Six strictly correlated electrons in a row of four Gaussian dots

On a continuous line, the density ρ is a sum of normalized peaks, with weights 1.1 for exp(−x²), 1 for exp(−0.25(x − 3)²), 0.9 for exp(−(x − 5)²) and 3 for exp(−(x − 9)²). Pairs at distance d repel with w = 1/d. V is the least mean repulsion of any plan, a joint distribution of the six positions with density ρ.

Bounds on the repulsion are rounded outwards (lower ones down, upper ones up). Gaps come from the printed numbers.

Let N(x) be the mean number to the left of x. For falling, convex w, Seidl's plan is optimal (Colombo, De Pascale and Di Marino): draw t uniformly from (0, 1), and put the electrons where N(x) = t, t + 1, t + 2, t + 3, t + 4 and t + 5. It keeps the count in every interval as steady as whole numbers allow. Here the electrons' territories meet at x = 0.76, 4.16, 6.94, 8.70 and 9.30.

To bound its energy, cut t into K equal slices. Since w is convex, a pair's mean repulsion in a slice is at least w at its mean distance (Jensen), and at most the chord of w there, drawn across all distances that the positions' ranges allow (w at the least, if they are unbounded). For K = 5, with the chords from unrounded positions:
t | ranges of the positions | mean positions | repulsion ≥ | ≤
0 to 0.2 | −∞ to −0.65, 0.76 to 1.39, 4.16 to 4.55, 6.94 to 7.94, 8.70 to 8.82, 9.30 to 9.44 | −1.04, 1.04, 4.36, 7.64, 8.76, 9.37 | 5.52 | 6.13
0.2 to 0.4 | −0.65 to −0.26, 1.39 to 2.26, 4.55 to 4.88, 7.94 to 8.21, 8.82 to 8.94, 9.44 to 9.60 | −0.448, 1.831, 4.720, 8.088, 8.881, 9.516 | 6.01 | 6.26
0.4 to 0.6 | −0.26 to 0.05, 2.26 to 2.99, 4.88 to 5.22, 8.21 to 8.40, 8.94 to 9.06, 9.60 to 9.79 | −0.105, 2.636, 5.048, 8.314, 9.000, 9.686 | 6.19 | 6.41
0.6 to 0.8 | 0.05 to 0.37, 2.99 to 3.64, 5.22 to 5.63, 8.40 to 8.56, 9.06 to 9.18, 9.79 to 10.06 | 0.207, 3.325, 5.410, 8.484, 9.119, 9.912 | 6.20 | 6.43
0.8 to 1 | 0.37 to 0.76, 3.64 to 4.16, 5.63 to 6.94, 8.56 to 8.70, 9.18 to 9.30, 10.06 to ∞ | 0.552, 3.915, 6.028, 8.629, 9.241, 10.372 | 5.86 | 6.79

Averaging over the slices, with the last upper bound standing for V in gap/V:
K | V ≥ | V ≤ | gap/V | time
1 | 5.78 | no bound | – | 0.02 s
2 | 5.90 | 8.82 | 49% | 0.03 s
5 | 5.956 | 6.404 | 7.5% | 0.07 s
20 | 5.980 | 6.018 | 0.64% | 0.3 s
100 | 5.98290 | 5.98571 | 0.047% | 1 s
500 | 5.983094 | 5.983385 | 0.0049% | 6 s

The dual certificate is the Kantorovich potential u, whose slope at x is the leftward force from the other electrons when one is at x. With u(−∞) = 0, uncertified and from unrounded positions:
x | ρ | N(x) | the others | u′ | u
−1 | 0.23 | 0.089 | 1.0, 4.3, 7.7, 8.8, 9.4 | 0.32 | 1.07
0 | 0.65 | 0.567 | 2.9, 5.2, 8.4, 9.0, 9.8 | 0.20 | 1.34
1 | 0.33 | 1.092 | −1.0, 4.4, 7.7, 8.8, 9.4 | −0.11 | 1.45
2 | 0.23 | 1.337 | −0.4, 4.8, 8.1, 8.9, 9.5 | 0.02 | 1.39
3 | 0.29 | 1.602 | 0.1, 5.2, 8.4, 9.1, 9.8 | 0.17 | 1.49
4 | 0.41 | 1.931 | 0.6, 6.1, 8.7, 9.3, 10.4 | 0.25 | 1.72
5 | 0.61 | 2.471 | −0.1, 2.5, 8.3, 9.0, 9.7 | −0.0008 | 1.79
6 | 0.22 | 2.912 | 0.6, 4.0, 8.6, 9.2, 10.3 | 0.02 | 1.76
7 | 0.045 | 3.003 | −2.0, 0.8, 4.2, 8.7, 9.3 | 0.37 | 1.96
8 | 0.62 | 3.236 | −0.6, 1.5, 4.6, 8.8, 9.5 | 1.75 | 2.87
9 | 1.7 | 4.500 | −0.1, 2.6, 5.0, 8.3, 9.7 | −0.10 | 4.91
10 | 0.62 | 5.764 | 0.3, 3.5, 5.5, 8.5, 9.2 | −1.96 | 2.64

Moving the peaks, with their shapes fixed (K = 200):
centres | V ≥ | V ≤
0, 1.5, 2.5, 4.5 | 8.7131 | 8.7146
0, 2.25, 3.75, 6.75 | 6.8516 | 6.8528
0, 4.5, 7.5, 13.5 | 5.1301 | 5.1315
0, 6, 10, 18 | 4.7028 | 4.7043